The spin of five strongly repelling electrons on a six-site cluster with 11 bonds

The six sites have one orbital each, and the 11 bonds are 1–2–3–4–5–6, 1–3, 1–4, 2–4, 2–5, 2–6 and 4–6. The Hamiltonian is H = −Σ tᵢⱼhᵢⱼ + U Σ nᵢ↑nᵢ↓, where hᵢⱼ = Σσ (c†ᵢσ cⱼσ + h.c.) hops along a bond. The hopping tᵢⱼ is 0.3 on 1–2, 1–4, 2–3, 2–5, 2–6, 3–4, 4–5 and 4–6, and 1 on the other bonds.

This finite Hubbard model holds five electrons, and E(S) is its lowest energy with total spin S. Which spin does the ground state have at large U, and from which U on can that be proved?

Each U that suffices for the proof is rounded up, as are bounds marked ≤. Ratios come from the printed numbers.

The one-electron levels are −1.8485, −1, −0.1515 and 1 (three times). The fully polarized state fills the lowest five, for an energy of −1.0000 at any U. There is one hole, and the product of the matrix elements −t is negative around the loop through sites 1, 2 and 3, so Nagaoka's sign condition fails. Let T be the hopping, P project on states with no doubly occupied site, and Q = 1 − P. At U = ∞ only PTP is left.

S | multiplets in P | in Q | lowest of T | lowest of PTP
1/2 | 30 | 180 | −5.8485 | −1.4243
3/2 | 24 | 60 | −3.8485 | −1.3000
5/2 | 6 | 0 | −1.0000 | −1.0000

The doublet wins at U = ∞, and since that state feels no repulsion, its energy E* ≈ −1.4243 is an upper bound at every U. For another spin, let γ be the height of PTP above E*, and κ the depth of T below E*, so that Q(H − E*)Q ≥ U − κ. With B = QTP, the Schur complement shows that this spin lies above E* once U > κ + ‖B(PTP − E*)⁻¹B†‖, and more crudely once U > κ + ‖B‖²/γ. For S = 3/2 the crude value is about 2.4242 + 5.66/0.1243. Keeping all of QHQ gives the exact U at which the spin passes E*. Each value is rounded up and verified (0.01 s in all), and covers every larger U. S = 5/2 has no states in Q, and stays above E*.

S | κ | γ | ‖B‖² | U that suffices: crude | with the resolvent | with all of QHQ
3/2 | 2.4242 | 0.1243 | 5.66 | 48.0 | 48 | 45.2

So the ground state is a doublet for every U ≥ 45.2. The crude test asks for 1.06 times that, and the resolvent for 1.06 times. The doublet's own energy is lower at finite U, and an upper bound found at one U holds for all smaller U. Using it in place of E* extends the proof a step at a time.

from U | E(1/2) ≤ | first other spin to reach it | proved down to U
45.2 | −1.6493 | 3/2 | 15.7
15.7 | −2.0566 | 3/2 | 6.64
6.64 | −2.7912 | 3/2 | 2.38
2.38 | −4.0816 | none | 0

Together these prove S = 1/2 for all U ≥ 0. Uncertified values of E(S) − E*, for the spins that depend on U, are:

U | S = 1/2 | S = 3/2
1 | −3.539 | −1.882
2 | −2.866 | −1.485
5 | −1.703 | −0.820
10 | −0.961 | −0.406
20 | −0.501 | −0.152
50 | −0.204 | 0.012
100 | −0.102 | 0.068

Other electron numbers N < 6 go the same way.

N | E* | other S | κ | γ | ‖B‖² | U with the resolvent | with all of QHQ
2 | −3.0443 (S = 0) | 1 | −0.1958 | 0.1958 | 0.00 | 0 | 0
3 | −3.4688 (S = 1/2) | 3/2 | −0.4688 | 0.4688 | 0.00 | 0 | 0
4 | −2.6720 (S = 0) | 1 | 2.1765 | 0.2478 | 6.15 | 27 | 24.3
4 | the same | 2 | −0.6720 | 0.6720 | 0.00 | 0 | 0